Entropy of multiple bonds with restricted valence on the square lattice

Each edge of the infinite square lattice has a bond order from 0 to 2, and the four orders at a vertex must sum to 2, 3, 4 or 5. All such assignments have weight 1. Bound κ = lim Z^(1/N), where Z sums these weights on a rectangle of N vertices, with the outgoing edges free. The entropy per vertex is ln κ.

Bounds are rounded outwards (lower ones down, upper ones up), and the gaps between them come from the printed numbers.

Let λₙ and μₙ be the growth factors of Z per row on an open strip and on a cylinder, with rows of n vertices. Building Z column by column instead uses a matrix S that is symmetric, because the weights are mirror symmetric. Rayleigh's principle for S, with half of a strip as trial vector, gives κ^(n−m) ≥ λₙ/λₘ for even m < n, and tr Sⁿ gives κⁿ ≤ μₙ for even n (Calkin–Wilf).

Each growth factor is the top eigenvalue of a transfer matrix T, in which a row stands for the n edges that lead to the next. Rows equivalent under spatial symmetry form one class. Entry (i, j) sums the weights of all rows of class j that can follow one of class i. Rows that are forbidden, or that nothing can follow, are left out.

With no vertices a row is one free edge, so λ₀ = 3.
Strip of 1, on 0, 1, 2: T = [6 8 8; 8 8 6; 8 6 3] has the characteristic factor x³ − 17x² − 74x + 8, so λ₁ ≈ 20.577.
Strip of 2, on 00, 01, 02, 11, 12, 22: T = [14 34 30 22 42 22; 17 37 31 21 37 17; 15 31 26 15 24 9; 22 42 30 22 34 14; 21 37 24 17 23 8; 22 34 18 14 16 5] maps (24, 24, 18, 25, 20, 17) to (3456, 3408, 2580, 3544, 2845, 2423), so 3544/25 ≤ λ₂ ≤ 3456/24. Numerically, λ₂ ≈ 142.55.
Cylinder of 2, joined both ways round, on 00, 01, 02, 11, 12, 22: T = [6 12 10 8 14 8; 6 13 10 7 13 6; 5 10 8 5 8 3; 8 14 10 8 12 6; 7 13 8 6 9 3; 8 12 6 6 6 3] maps (15, 14, 10, 15, 12, 11) to (734, 699, 499, 746, 598, 543), so 734/15 ≤ μ₂ ≤ 699/14. Numerically, μ₂ ≈ 49.677.
Strip of 3, on 000, 001, 002, 010, 011, 012, 020, 021, 022, 101, 102, 111, 112, 121, 122, 202, 212, 222: T = [31 78 72 35 92 90 27 78 84 48 86 60 116 55 116 37 55 60; 39 84 68 46 105 91 39 97 91 43 66 58 97 58 105 24 39 46; 36 68 48 45 91 71 42 91 78 29 36 42 59 45 70 9 18 24; 35 92 90 27 78 84 15 48 58 60 116 55 116 37 86 55 60 48; 46 105 91 39 97 91 24 66 68 58 97 58 105 43 84 39 46 39; 45 91 71 42 91 78 29 68 63 42 59 45 70 36 60 18 24 22; 27 78 84 15 48 58 5 18 24 55 116 37 86 16 42 60 48 27; 39 97 91 24 66 68 9 28 32 58 105 43 84 21 46 46 39 24; 42 91 78 29 68 63 12 32 34 45 70 36 60 19 36 24 22 15; 48 86 58 60 116 84 55 116 90 37 48 55 78 60 92 15 27 35; 43 66 36 58 97 59 58 105 70 24 24 39 45 46 59 5 12 18; 60 116 84 55 116 90 37 86 72 55 78 60 92 48 78 27 35 31; 58 97 59 58 105 70 43 84 60 39 45 46 59 39 53 12 18 17; 55 116 90 37 86 72 16 42 38 60 92 48 78 27 48 35 31 21; 58 105 70 43 84 60 21 46 36 46 59 39 53 24 36 18 17 13; 37 48 18 55 78 36 60 92 48 15 10 27 24 35 36 1 5 9; 55 78 36 60 92 48 48 78 44 27 24 35 36 31 34 5 9 9; 60 92 48 48 78 44 27 48 30 35 36 31 34 21 26 9 9 8] maps (53, 53, 40, 51, 53, 43, 37, 41, 35, 52, 39, 55, 44, 45, 38, 29, 35, 32) to (52380, 52069, 39780, 49944, 52385, 42439, 36294, 40427, 34766, 51132, 38516, 54300, 43443, 44439, 37738, 28530, 34287, 31657), so 49944/51 ≤ λ₃ ≤ 39780/40. Numerically, λ₃ ≈ 986.95.
Cylinder of 3, on 000, 001, 002, 011, 012, 022, 111, 112, 122, 222: T = [11 39 33 48 84 39 20 57 57 20; 13 43 35 48 82 37 19 51 48 16; 11 35 29 37 64 28 13 34 30 9; 16 48 37 51 82 35 19 48 43 13; 14 41 32 41 65 26 14 34 28 8; 13 37 28 35 52 19 11 25 19 5; 20 57 39 57 84 33 20 48 39 11; 19 51 34 48 68 25 16 35 27 7; 19 48 30 43 56 19 13 27 19 5; 20 48 27 39 48 15 11 21 15 4] maps (39, 38, 28, 38, 30, 24, 40, 33, 28, 25) to (12892, 12480, 9276, 12595, 9798, 7965, 13267, 10821, 9243, 8295), so 9798/30 ≤ μ₃ ≤ 7965/24. Numerically, μ₃ ≈ 329.48.

Each eigenvalue lies between a Rayleigh quotient and the largest ratio (Tv)ᵢ/vᵢ of a positive vector (Collatz–Wielandt), and what follows uses those enclosures unrounded, or the exact values. The table skips some odd n, takes the best m, and gives the least gap so far in ln κ over the entropy, Δ ≈ 1.94 per vertex.
n | m | κ ≥ | κ ≤ | gap/Δ | time
1 | 0 | 6.8591 | – | – | <0.01 s
2 | 0 | 6.8931 | 7.0482 | 1.1% | <0.01 s
3 | 2 | 6.9237 | – | 0.92% | <0.01 s
4 | 2 | 6.9240 | 6.9272 | 0.024% | <0.01 s
5 | 4 | 6.9242 | – | 0.022% | <0.01 s
6 | 4 | 6.92424 | 6.92436 | 0.00089% | 0.01 s
8 | 6 | 6.9242532 | 6.9242580 | 3.6×10⁻⁵% | 0.1 s
10 | 8 | 6.92425331 | 6.92425355 | 1.8×10⁻⁶% | 2 s
12 | 10 | 6.924253313 | 6.924253327 | 1.0×10⁻⁷% | 24 s

Parity matters here: λ₂/λ₁ = 6.9274 exceeds κ and μ₃^(1/3) = 6.907 is below κ.

Altogether 1.9350302214 ≤ ln κ ≤ 1.9350302235. With activities exp(∓0.0001/2) for state 2, μ₁₂ gives κ ≤ 6.924077073 and κ ≤ 6.924429588. By convexity, with κ ≥ 6.924253313, its share ρ of the edges obeys 0.254528 ≤ ρ ≤ 0.254573.